Free energy of a sixteen-vertex model on the square lattice

Each edge of the infinite square lattice is empty (0) or carries a bond (1). A vertex has Boltzmann weight 2 with one bond or two bonds in line; 1 with three bonds; 3 with four bonds; and is otherwise forbidden. Bound κ = lim Z^(1/N), where Z sums these weights on a rectangle of N vertices, with the outgoing edges free. The free energy per vertex is −kT ln κ.

Bounds are rounded outwards (lower ones down, upper ones up). Gaps and percentages come from the printed numbers.

Let λₙ and μₙ be the growth factors of Z per row on an open strip and on a cylinder, with rows of n vertices. Building Z column by column instead uses a matrix S that is symmetric, because the weights are mirror symmetric. Rayleigh's principle for S, with half of a strip as trial vector, gives κ^(n−m) ≥ λₙ/λₘ for even m < n, and tr Sⁿ gives κⁿ ≤ μₙ for even n (Calkin–Wilf).

Each growth factor is the top eigenvalue of a transfer matrix T, in which a row stands for the n edges that lead to the next. Rows equivalent under spatial symmetry form one class. Entry (i, j) sums the weights of all rows of class j that can follow one of class i. Rows that are forbidden, or that nothing can follow, are left out.

With no vertices a row is one free edge, so λ₀ = 2.
Strip of 1, on 0, 1: T = [6 3; 3 7], so λ₁ = (13 + √37)/2 ≈ 9.5414.
Strip of 2, on 00, 01, 11: T = [20 16 5; 8 27 10; 5 20 25] has the characteristic factor x³ − 72x² + 1362x − 7225, so λ₂ ≈ 45.612.
Cylinder of 2, joined both ways round, on 00, 01, 11: T = [12 4 5; 2 15 7; 5 14 15] has the characteristic factor x³ − 42x² + 454x − 1309, so μ₂ ≈ 26.962.
Strip of 3, on 000, 001, 010, 011, 101, 111: T = [64 56 24 24 10 9; 28 82 12 37 30 16; 24 24 72 60 9 15; 12 37 30 95 16 35; 10 60 9 32 80 34; 9 32 15 70 34 90] maps (30, 35, 35, 41, 41, 48) to (6546, 7645, 7629, 8936, 8939, 10499), so 8936/41 ≤ λ₃ ≤ 10499/48. Numerically, λ₃ ≈ 218.23.
Cylinder of 3, on 000, 001, 011, 111: T = [32 48 6 9; 16 44 33 11; 2 33 62 20; 9 33 60 50] maps (20, 24, 30, 41) to (2341, 2817, 3512, 4822), so 2341/20 ≤ μ₃ ≤ 4822/41. Numerically, μ₃ ≈ 117.29.
Strip of 4, on 0000, 0001, 0010, 0011, 0101, 0110, 0111, 1001, 1011, 1111: T = [208 176 160 88 64 32 40 40 28 17; 88 272 76 110 102 20 57 100 82 28; 80 76 264 120 120 88 86 14 57 25; 44 110 120 277 80 40 125 36 138 55; 32 102 120 80 277 46 129 46 138 50; 32 40 176 80 92 260 220 17 50 50; 20 57 86 125 129 110 340 28 105 125; 40 200 28 72 92 17 56 260 208 52; 14 82 57 138 138 25 105 104 342 120; 17 56 50 110 100 50 250 52 240 325] maps (30, 35, 35, 41, 41, 41, 48, 41, 48, 56) to (31400, 36672, 36586, 42827, 42755, 42689, 50037, 42845, 50066, 58732), so 42689/41 ≤ λ₄ ≤ 58732/56. Numerically, λ₄ ≈ 1044.5.
Cylinder of 4, on 0000, 0001, 0011, 0101, 0111, 1111: T = [112 160 96 40 8 17; 40 188 108 54 63 19; 24 108 185 32 138 30; 20 108 64 157 138 29; 2 63 138 69 239 65; 17 76 120 58 260 175] maps (18, 21, 25, 25, 30, 39) to (9679, 11349, 13435, 13424, 16239, 20977), so 13424/25 ≤ μ₄ ≤ 16239/30. Numerically, μ₄ ≈ 539.20.

Each eigenvalue lies between a Rayleigh quotient and the largest ratio (Tv)ᵢ/vᵢ of a positive vector (Collatz–Wielandt), and what follows uses those enclosures unrounded, or the exact values. The table skips some odd n, takes the best m, and gives the least gap so far in ln κ over the estimated entropy, Δ ≈ 0.953 per vertex.
n | m | κ ≥ | κ ≤ | gap/Δ | time
1 | 0 | 4.7706 | – | – | <0.01 s
2 | 0 | 4.7755 | 5.1926 | 8.8% | <0.01 s
3 | 2 | 4.7844 | – | 8.6% | <0.01 s
4 | 2 | 4.7852 | 4.8188 | 0.73% | <0.01 s
5 | 4 | 4.7867 | – | 0.70% | <0.01 s
6 | 4 | 4.7868 | 4.7904 | 0.079% | <0.01 s
8 | 6 | 4.78708 | 4.78752 | 0.0096% | <0.01 s
10 | 8 | 4.787126 | 4.787182 | 0.0012% | <0.01 s
12 | 10 | 4.7871324 | 4.7871401 | 0.00017% | 0.04 s
14 | 12 | 4.7871334 | 4.7871346 | 2.6×10⁻⁵% | 0.1 s
16 | 14 | 4.78713365 | 4.78713381 | 3.5×10⁻⁶% | 0.7 s

In ln κ, the row n = 4 lies 0.042% of Δ below the best lower bound and 0.69% above the best upper one, whereas the naive λ₄^(1/4) = 5.685 lies 18% above the upper.

Altogether 1.565931829 ≤ ln κ ≤ 1.565931863. Averaging each vertex weight independently, like Pauling, gives κ ≈ 4 × 19/16 = 4.7500, whose logarithm lies 0.82% of Δ below the lower bound.